From DQ towards DQG, one inequality at a time: singlet GaAs at 2.6 Å, (6e, 7o)

The bond is stretched from 2.17 to 2.6 Å. H is the Coulomb Hamiltonian of 6 electrons in the 7 natural orbitals of a ¹A₁ CASSCF/def2-SVP solution, with 29 inner orbitals (15 a₁, 2 a₂, 6 b₁, 6 b₂) kept full. This finite model is defined by its integrals in double precision, and its lower bounds say nothing about the continuum.

Orbitals (C2v labels; main atomic weights; outer means beyond the valence shells):
1 (a₁): mixed σ; Ga 4s 62%, As 4s 19%
2 (b₁), 3 (b₂): π; As 4p 76%, Ga 4p 24%
4 (a₁): σ; As 4p 62%, Ga 4p 23%
5 (b₁), 6 (b₂): π*; Ga 4p 73%, As 4p 24%
7 (a₁): outer As dδ

The determinant Φ with occupations |2220000⟩ lies at −4156.8037 hartree. E is H's lowest singlet eigenvalue, in millihartree (mEh) from there, and −E will be called the correlation energy. Starting from the DQ lower bound, how much does each short violated inequality of type G buy?

Energy bounds are rounded outwards (lower ones down, upper ones up). The gaps and percentages that follow come from the printed numbers.

⟨H⟩ is linear in the one- and two-electron density matrices (the moments), so its minimum under conditions that every state obeys is a lower bound, here certified in interval arithmetic. The minimizing moments are called the optimum. With annihilators a, occupations n = a†a and their total N, ⟨B†B⟩ ≥ 0 for any linear combination B of monomials aa (D), a†a† (Q) or a†a (G). The moments are spin-invariant, and obey the sum rules ⟨X(N − 6)⟩ = ⟨XS_z⟩ = 0 for X = 1 or a†a.

Full CI (142 ¹A₁ functions) gives a state Ψ with the leading weights |2220000⟩ 0.743, |2202000⟩ 0.064, |2022000⟩ 0.064, |1121100⟩ 0.023, |1211010⟩ 0.023, |2110110⟩ 0.018 and occupations 1.905, 1.774, 1.774, 0.339, 0.100, 0.100, 0.008. Another singlet lies only about 15 mEh higher, so an optimum may resemble a mixture of states more than Ψ. Ψ proves E ≤ −96.2 and is numerically exact, so a lower bound's gap to that is its own slack. DQ gives E ≥ −570.1, a gap of 493% of the correlation energy, and DQG gives E ≥ −117.1 (22%, in 0.06 s). Each step below finds a few monomials that expose a violation in the last optimum, imposes the condition on all their combinations (a small block of its matrix), and minimizes again. Progress is given as a share of the way from DQ to DQG. Moments are uncertified, and those of the DQ optimum include the occupations 1.378, 1.366, 1.366, 0.618, 0.628, 0.628, 0.016.

Step 1. The optimum violates G on orbitals 4 [σ] and 6 [π*]. Take B₁ = a†₄↑a₆↑ and B₂ = a†₆↓a₄↓.
rounded mean of | Ψ | DQ
B₁†B₁ = (1−n₄↑)n₆↑ = n₆↑ − n₄↑n₆↑ | 0.042 | 0.007
B₂†B₂ = n₄↓(1−n₆↓) = n₄↓ − n₄↓n₆↓ | 0.161 | 0.002
B₁†B₂ = a†₆↑a₄↑a†₆↓a₄↓ = a†₆↑a†₆↓a₄↓a₄↑ | 0.038 | 0.179
In the last column the cross term's size exceeds the Cauchy–Schwarz limit √(0.007×0.002) = 0.004. For B = B₁ − B₂, ⟨B†B⟩ = 0.007 + 0.002 − 2×0.179 = −0.349, against 0.127 in Ψ. Then E ≥ −568.7, up by 1.4, and 0.3% of the way.

Step 2. The optimum violates G on orbitals 4 [σ] and 5 [π*]. Take B₁ = a†₄↑a₅↑ and B₂ = a†₅↓a₄↓.
rounded mean of | Ψ | after step 1
B₁†B₁ = (1−n₄↑)n₅↑ = n₅↑ − n₄↑n₅↑ | 0.042 | 0.000
B₂†B₂ = n₄↓(1−n₅↓) = n₄↓ − n₄↓n₅↓ | 0.161 | −0.004
B₁†B₂ = a†₅↑a₄↑a†₅↓a₄↓ = a†₅↑a†₅↓a₄↓a₄↑ | 0.038 | 0.201
The last column's −0.004 for B₂ is already impossible, and the cross term makes it worse. For B = B₁ − B₂, ⟨B†B⟩ = 0.000 − 0.004 − 2×0.201 = −0.406, against 0.127 in Ψ. Then E ≥ −565.7, up by 3.0, and 1.0% of the way.

Step 3. The optimum violates G on orbitals 2, 3 [π] and 5, 6 [π*]. Take B₁ = a†₂↑a₃↑ and B₂ = a†₅↓a₆↓.
rounded mean of | Ψ | after step 2
B₁†B₁ = (1−n₂↑)n₃↑ = n₃↑ − n₂↑n₃↑ | 0.103 | 0.064
B₂†B₂ = (1−n₅↓)n₆↓ = n₆↓ − n₅↓n₆↓ | 0.044 | 0.063
B₁†B₂ = a†₃↑a₂↑a†₅↓a₆↓ = a†₃↑a†₅↓a₆↓a₂↑ | 0.010 | 0.223
In the last column the cross term's size exceeds the Cauchy–Schwarz limit √(0.064×0.063) = 0.063. For B = B₁ − B₂, ⟨B†B⟩ = 0.064 + 0.063 − 2×0.223 = −0.319, against 0.127 in Ψ. Then E ≥ −564.7, up by 1.0, and 1.2% of the way.

Step 4. The optimum violates G on orbitals 1 [mixed σ], 3 [π], 4 [σ] and 6 [π*]. Take B₁ = a†₆↑a₃↑, B₂ = a†₄↓a₁↓ and B₃ = a†₁↑a₄↑.
rounded mean of | Ψ | after step 3
B₁†B₁ = n₃↑(1−n₆↑) = n₃↑ − n₃↑n₆↑ | 0.879 | 0.681
B₂†B₂ = n₁↓(1−n₄↓) = n₁↓ − n₁↓n₄↓ | 0.816 | 0.676
B₃†B₃ = (1−n₁↑)n₄↑ = n₄↑ − n₁↑n₄↑ | 0.033 | 0.269
B₁†B₂ = a†₃↑a₆↑a†₄↓a₁↓ = −a†₃↑a†₄↓a₆↑a₁↓ | −0.016 | 0.006
B₁†B₃ = a†₃↑a₆↑a†₁↑a₄↑ = a†₁↑a†₃↑a₆↑a₄↑ | 0.042 | 0.436
B₂†B₃ = a†₁↓a₄↓a†₁↑a₄↑ = a†₁↑a†₁↓a₄↓a₄↑ | −0.083 | −0.487
For B = B₁ − B₂ − 2B₃, the last column gives ⟨B†B⟩ = 0.681 + 0.676 + 4×0.269 − 2×0.006 − 4×0.436 − 4×0.487 = −1.271, against 1.359 in Ψ. Then E ≥ −555.9, up by 8.8, and 3.1% of the way.

Step 5. The optimum violates G on orbitals 1 [mixed σ], 2, 3 [π], 4 [σ] and 5, 6 [π*]. Take B₁ = a†₅↑a₂↑, B₂ = a†₃↑a₆↑ and B₃ = a†₁↑a₄↑.
rounded mean of | Ψ | after step 4
B₁†B₁ = n₂↑(1−n₅↑) = n₂↑ − n₂↑n₅↑ | 0.879 | 0.693
B₂†B₂ = (1−n₃↑)n₆↑ = n₆↑ − n₃↑n₆↑ | 0.041 | 0.300
B₃†B₃ = (1−n₁↑)n₄↑ = n₄↑ − n₁↑n₄↑ | 0.033 | 0.297
B₁†B₂ = a†₂↑a₅↑a†₃↑a₆↑ = a†₂↑a†₃↑a₆↑a₅↑ | 0.044 | 0.390
B₁†B₃ = a†₂↑a₅↑a†₁↑a₄↑ = a†₁↑a†₂↑a₅↑a₄↑ | −0.042 | −0.450
B₂†B₃ = a†₆↑a₃↑a†₁↑a₄↑ = −a†₁↑a†₆↑a₄↑a₃↑ | −0.028 | 0.082
For B = B₁ − B₂ + B₃, the last column gives ⟨B†B⟩ = 0.693 + 0.300 + 0.297 − 2×0.390 − 2×0.450 − 2×0.082 = −0.554, against 0.837 in Ψ. Then E ≥ −546.1, up by 9.8, and 5.3% of the way.

Step 6. The optimum violates G on orbitals 1 [mixed σ], 2, 3 [π], 4 [σ] and 5, 6 [π*]. Take B₁ = a†₄↓a₁↓, B₂ = a†₂↑a₅↑ and B₃ = a†₃↑a₆↑.
rounded mean of | Ψ | after step 5
B₁†B₁ = n₁↓(1−n₄↓) = n₁↓ − n₁↓n₄↓ | 0.816 | 0.683
B₂†B₂ = (1−n₂↑)n₅↑ = n₅↑ − n₂↑n₅↑ | 0.041 | 0.323
B₃†B₃ = (1−n₃↑)n₆↑ = n₆↑ − n₃↑n₆↑ | 0.041 | 0.318
B₁†B₂ = a†₁↓a₄↓a†₂↑a₅↑ = a†₁↓a†₂↑a₅↑a₄↓ | −0.087 | −0.402
B₁†B₃ = a†₁↓a₄↓a†₃↑a₆↑ = a†₁↓a†₃↑a₆↑a₄↓ | 0.087 | 0.468
B₂†B₃ = a†₅↑a₂↑a†₃↑a₆↑ = −a†₃↑a†₅↑a₆↑a₂↑ | −0.031 | 0.076
For B = B₁ + B₂ − B₃, the last column gives ⟨B†B⟩ = 0.683 + 0.323 + 0.318 − 2×0.402 − 2×0.468 − 2×0.076 = −0.568, against 0.612 in Ψ. Then E ≥ −542.7, up by 3.4, and 6.0% of the way.

Step 7. The optimum violates G on orbitals 1 [mixed σ], 2, 3 [π], 4 [σ] and 5, 6 [π*]. Take B₁ = a†₆↓a₃↓, B₂ = a†₂↓a₅↓ and B₃ = a†₁↑a₄↑.
rounded mean of | Ψ | after step 6
B₁†B₁ = n₃↓(1−n₆↓) = n₃↓ − n₃↓n₆↓ | 0.879 | 0.660
B₂†B₂ = (1−n₂↓)n₅↓ = n₅↓ − n₂↓n₅↓ | 0.041 | 0.346
B₃†B₃ = (1−n₁↑)n₄↑ = n₄↑ − n₁↑n₄↑ | 0.033 | 0.318
B₁†B₂ = a†₃↓a₆↓a†₂↓a₅↓ = a†₂↓a†₃↓a₆↓a₅↓ | 0.044 | 0.323
B₁†B₃ = a†₃↓a₆↓a†₁↑a₄↑ = a†₁↑a†₃↓a₆↓a₄↑ | 0.087 | 0.368
B₂†B₃ = a†₅↓a₂↓a†₁↑a₄↑ = −a†₁↑a†₅↓a₄↑a₂↓ | 0.016 | −0.191
For B = B₁ − B₂ − B₃, the last column gives ⟨B†B⟩ = 0.660 + 0.346 + 0.318 − 2×0.323 − 2×0.368 − 2×0.191 = −0.440, against 0.723 in Ψ. Then E ≥ −539.4, up by 3.3, and 6.8% of the way.

Step 8. The optimum violates G on orbitals 2, 3 [π] and 5, 6 [π*]. Take B₁ = a†₅↑a₃↓ and B₂ = a†₂↑a₆↓.
rounded mean of | Ψ | after step 7
B₁†B₁ = n₃↓(1−n₅↑) = n₃↓ − n₃↓n₅↑ | 0.849 | 0.290
B₂†B₂ = (1−n₂↑)n₆↓ = n₆↓ − n₂↑n₆↓ | 0.012 | −0.002
B₁†B₂ = a†₃↓a₅↑a†₂↑a₆↓ = −a†₂↑a†₃↓a₆↓a₅↑ | −0.073 | −0.241
The last column's −0.002 for B₂ is already impossible, and the cross term makes it worse. For B = B₁ + B₂, ⟨B†B⟩ = 0.290 − 0.002 − 2×0.241 = −0.194, against 0.715 in Ψ. Then E ≥ −538.2, up by 1.2, and 7.0% of the way.

Step 9. The optimum violates G on orbitals 1 [mixed σ], 2 [π], 4 [σ] and 5 [π*]. Take B₁ = a†₅↓a₂↓, B₂ = a†₂↑a₅↑ and B₃ = a†₁↑a₄↑.
rounded mean of | Ψ | after step 8
B₁†B₁ = n₂↓(1−n₅↓) = n₂↓ − n₂↓n₅↓ | 0.879 | 0.650
B₂†B₂ = (1−n₂↑)n₅↑ = n₅↑ − n₂↑n₅↑ | 0.041 | 0.348
B₃†B₃ = (1−n₁↑)n₄↑ = n₄↑ − n₁↑n₄↑ | 0.033 | 0.320
B₁†B₂ = a†₂↓a₅↓a†₂↑a₅↑ = a†₂↑a†₂↓a₅↓a₅↑ | −0.126 | −0.351
B₁†B₃ = a†₂↓a₅↓a†₁↑a₄↑ = a†₁↑a†₂↓a₅↓a₄↑ | −0.087 | −0.333
B₂†B₃ = a†₅↑a₂↑a†₁↑a₄↑ = −a†₁↑a†₅↑a₄↑a₂↑ | 0.028 | −0.137
For B = B₁ + B₂ + B₃, the last column gives ⟨B†B⟩ = 0.650 + 0.348 + 0.320 − 2×0.351 − 2×0.333 − 2×0.137 = −0.324, against 0.583 in Ψ. Then E ≥ −534.7, up by 3.5, and 7.8% of the way.

Step 10. The optimum violates G on orbitals 1 [mixed σ], 2 [π], 4 [σ] and 5 [π*]. Take B₁ = a†₄↑a₅↓ and B₂ = a†₁↑a₂↓.
rounded mean of | Ψ | after step 9
B₁†B₁ = (1−n₄↑)n₅↓ = n₅↓ − n₄↑n₅↓ | 0.033 | 0.123
B₂†B₂ = (1−n₁↑)n₂↓ = n₂↓ − n₁↑n₂↓ | 0.031 | 0.064
B₁†B₂ = a†₅↓a₄↑a†₁↑a₂↓ = a†₁↑a†₅↓a₄↑a₂↓ | −0.016 | 0.176
In the last column the cross term's size exceeds the Cauchy–Schwarz limit √(0.123×0.064) = 0.089. For B = B₁ − B₂, ⟨B†B⟩ = 0.123 + 0.064 − 2×0.176 = −0.165, against 0.096 in Ψ. Then E ≥ −531.6, up by 3.1, and 8.5% of the way.

Some later steps, taken in the same way:
step | type | the block's lowest eigenvalue | E ≥ | of the way | gap over −E
15 | G | −0.049 | −520.7 | 11% | 441%
20 | G | −0.066 | −506.5 | 14% | 427%
30 | G | −0.018 | −495.5 | 16% | 415%
40 | G | −0.010 | −490.3 | 18% | 410%

At step 10, withdrawing the block of step 1, 2, 3, 4, 5, 6, 7, 8, 9 or 10 would cost 0.5, 0.5, under 0.1, 11.0, 9.0, 0.8, 4.0, 7.1, 6.2 or 3.1 mEh. After step 40, the whole matrix still has an eigenvalue of −1.6 in G.